A sum of squares for the transverse-field Ising model on an open ladder of three rungs

Each site has a spin ½ with Pauli matrices X, Y, Z, and a string is a product of these. Enclose the lowest eigenvalue E₀ of
  (a) H = 3Z₁Z₂ + Z₁Z₃ + Z₂Z₄ + Z₃Z₄ + 2Z₃Z₅ + 2Z₄Z₆ + 2Z₅Z₆ − 5X₁ − 5X₂ − 5X₃ − 5X₄ − 2X₅ − 2X₆
  (b) H = −2Z₁Z₂ − 2Z₁Z₃ − 2Z₂Z₄ − 2Z₃Z₄ − 2Z₃Z₅ − 2Z₄Z₆ − 2Z₅Z₆ − X₁ − X₂ − X₃ − X₄ − X₅ − X₆

Bounds are rounded outwards (lower ones down, upper ones up). Unless stated otherwise, percentages come from the rounded numbers as printed.

(a) Giving each term its own lowest eigenvalue, E₀ ≥ −36. The aim is to write the energy as a constant plus squares A†A, whose means cannot be negative. H is unchanged by the site permutation (1 2)(3 4)(5 6). Average the ground state over the group that this generates, and write ≃ between operators that then have equal means. Then H ≃ 3Z₁Z₂ + 2Z₁Z₃ + Z₃Z₄ + 4Z₃Z₅ + 2Z₅Z₆ − 10X₁ − 10X₃ − 4X₅. In A†A, two strings with real coefficients leave a cross term only if they commute, and a relative factor i reverses that. Take
  A₁ = 5 + 2Z₄Z₆ + 2Z₅Z₆ − 4X₆
    A₁² = 49 + 20Z₄Z₆ + 20Z₅Z₆ − 40X₆ + 8Z₄Z₅ ≃ 49 + 20Z₃Z₅ + 20Z₅Z₆ − 40X₅ + 8Z₃Z₆
  A₂ = 10 + Z₃Z₄ + 2Z₃Z₅ − 10X₃ − Z₃Z₆
    A₂² = 206 + 20Z₃Z₄ + 40Z₃Z₅ − 200X₃ − 20Z₃Z₆ + 4Z₄Z₅ − 2Z₄Z₆ − 4Z₅Z₆ ≃ 206 + 20Z₃Z₄ + 38Z₃Z₅ − 200X₃ − 16Z₃Z₆ − 4Z₅Z₆
  A₃ = 3Z₁ + 10Z₂ + 2Z₄ − 10iY₂
    A₃†A₃ = 213 + 60Z₁Z₂ + 12Z₁Z₄ + 40Z₂Z₄ − 200X₂ ≃ 213 + 60Z₁Z₂ + 12Z₁Z₄ + 40Z₁Z₃ − 200X₁
Let W = 2A₁² + A₂² + A₃†A₃, and compare it with the energy term by term:
operator | coefficient in W | in 20H
Z₁Z₂ | 60 | 60
Z₁Z₃ | 40 | 40
Z₃Z₄ | 20 | 20
Z₃Z₅ | 2·20 + 38 = 78 | 80
Z₅Z₆ | 2·20 − 4 = 36 | 40
X₁ | −200 | −200
X₃ | −200 | −200
X₅ | 2·(−40) = −80 | −80
Z₃Z₆ | 2·8 − 16 = 0 | 0
Z₁Z₄ | 12 | 0
1 | 2·49 + 206 + 213 = 517 | 0
So 20H ≃ W − 517 + 2Z₃Z₅ + 4Z₅Z₆ − 12Z₁Z₄. As ⟨W⟩ ≥ 0 and no string's mean exceeds 1 in size, E₀ ≥ (−517 − 2 − 4 − 12)/20 = −107/4 = −26.75.

For an upper bound, start from the state with X₁ = X₂ = X₃ = X₄ = X₅ = X₆ = 1. With c = cos θ and s = sin θ, U = exp(iθG/2) has U†PU = cP + i·sPG if P anticommutes with G. Apply U in turn for
  G = Y₅Z₆, c₁ = 15/17, s₁ = −8/17
  G = Y₁Z₂, c₂ = 24/25, s₂ = −7/25
  G = Y₃Z₅, c₃ = 24/25, s₃ = −7/25
  G = Y₄Z₆, c₄ = 24/25, s₄ = −7/25
Only products of the fixed strings have nonzero means in the starting state, so ⟨Z₁Z₂⟩ = s₂ = −7/25, ⟨Z₁Z₃⟩ = ⟨Z₂Z₄⟩ = 0, ⟨Z₃Z₄⟩ = s₁s₃s₄ = −392/10625, ⟨Z₃Z₅⟩ = s₃ = −7/25, ⟨Z₄Z₆⟩ = s₄ = −7/25, ⟨Z₅Z₆⟩ = s₁ = −8/17, ⟨X₁⟩ = ⟨X₂⟩ = c₂ = 24/25, ⟨X₃⟩ = c₃ = 24/25, ⟨X₄⟩ = c₄ = 24/25, ⟨X₅⟩ = c₁c₃ = 72/85, ⟨X₆⟩ = c₁c₄ = 72/85. This gives ⟨H⟩ = 3·(−7/25) − 392/10625 + 2·(−7/25) + 2·(−7/25) + 2·(−8/17) − 5·(24/25) − 5·(24/25) − 5·(24/25) − 5·(24/25) − 2·(72/85) − 2·(72/85) ≤ −25.5263.

Hence −26.75 ≤ E₀ ≤ −25.5263, a gap of 4.8% of the trial energy's depth below the spectrum's mean (at 0). Numerically (uncertified) E₀ ≈ −25.7397, so the lower bound has 83% of the slack. Of the unrounded lower bound's slack in the ground state, in shares rounded to add up, the squares in turn hold 12%, 10%, 7%, and the leftover terms 71%.

(b) Term by term, E₀ ≥ −20. H is unchanged by the site permutations (1 5)(2 6) and (1 2)(3 4)(5 6). Average the ground state over the group that these generate, and write ≃ between operators that then have equal means. Then H ≃ −4Z₁Z₂ − 8Z₁Z₃ − 2Z₃Z₄ − 4X₁ − 2X₃. Take
  A₁ = 3 + 3Z₂Z₄ − 6Z₃Z₄ + 3iY₃Z₄ − 2iY₃Z₅
    A₁†A₁ = 67 + 18Z₂Z₄ − 36Z₃Z₄ − 36Z₂Z₃ − 36X₃ + 24X₃Z₄Z₅ − 12Z₄Z₅ ≃ 67 + 18Z₁Z₃ − 36Z₃Z₄ − 48Z₁Z₄ − 36X₃ + 24Z₁X₃Z₄
  A₂ = 6 − 2Z₁Z₂ − 4Z₁Z₃ − 2X₁ + iY₃Z₄
    A₂†A₂ = 61 − 24Z₁Z₂ − 48Z₁Z₃ − 24X₁ + 16Z₂Z₃ − 8Z₁X₃Z₄ ≃ 61 − 24Z₁Z₂ − 48Z₁Z₃ − 24X₁ + 16Z₁Z₄ − 8Z₁X₃Z₄
Let W = A₁†A₁ + 3A₂†A₂:
operator | in W | in 18H
Z₁Z₂ | 3·(−24) = −72 | −72
Z₁Z₃ | 18 + 3·(−48) = −126 | −144
Z₃Z₄ | −36 | −36
X₁ | 3·(−24) = −72 | −72
X₃ | −36 | −36
Z₁Z₄ | −48 + 3·16 = 0 | 0
Z₁X₃Z₄ | 24 + 3·(−8) = 0 | 0
1 | 67 + 3·61 = 250 | 0
So 18H ≃ W − 250 − 18Z₁Z₃. Thus E₀ ≥ (−250 − 18)/18 = −134/9 ≥ −14.8889.

For an upper bound, take these blocks side by side (unnormalized, with Z = 1 on ↑):
  7|↑↑↑⟩ + |↑↑↓⟩ + |↑↓↑⟩ + |↓↑↑⟩ on sites 1, 2 and 3, with ⟨X₁⟩ = ⟨X₂⟩ = ⟨X₃⟩ = 7/26, ⟨Z₂⟩ = ⟨Z₃⟩ = 25/26, ⟨Z₁Z₂⟩ = ⟨Z₁Z₃⟩ = 12/13
  7|↑↑↑⟩ + |↑↑↓⟩ + |↑↓↑⟩ + |↓↑↑⟩ on sites 4, 5 and 6, with ⟨X₄⟩ = ⟨X₅⟩ = ⟨X₆⟩ = 7/26, ⟨Z₄⟩ = ⟨Z₅⟩ = 25/26, ⟨Z₄Z₆⟩ = ⟨Z₅Z₆⟩ = 12/13
A term's mean is the product of its parts' means in the blocks. This gives ⟨H⟩ = −2·(12/13) − 2·(12/13) − 2·(25/26)·(25/26) − 2·(25/26)·(25/26) − 2·(25/26)·(25/26) − 2·(12/13) − 2·(12/13) − 7/26 − 7/26 − 7/26 − 7/26 − 7/26 − 7/26 = −4917/338 ≤ −14.5473.

Hence −14.8889 ≤ E₀ ≤ −14.5473, a gap of 2.3% of the trial energy's depth below the spectrum's mean (at 0). Numerically E₀ ≈ −14.6748, so the lower bound has 63% of the slack. The squares hold 29%, 49%, and the leftover terms 22%.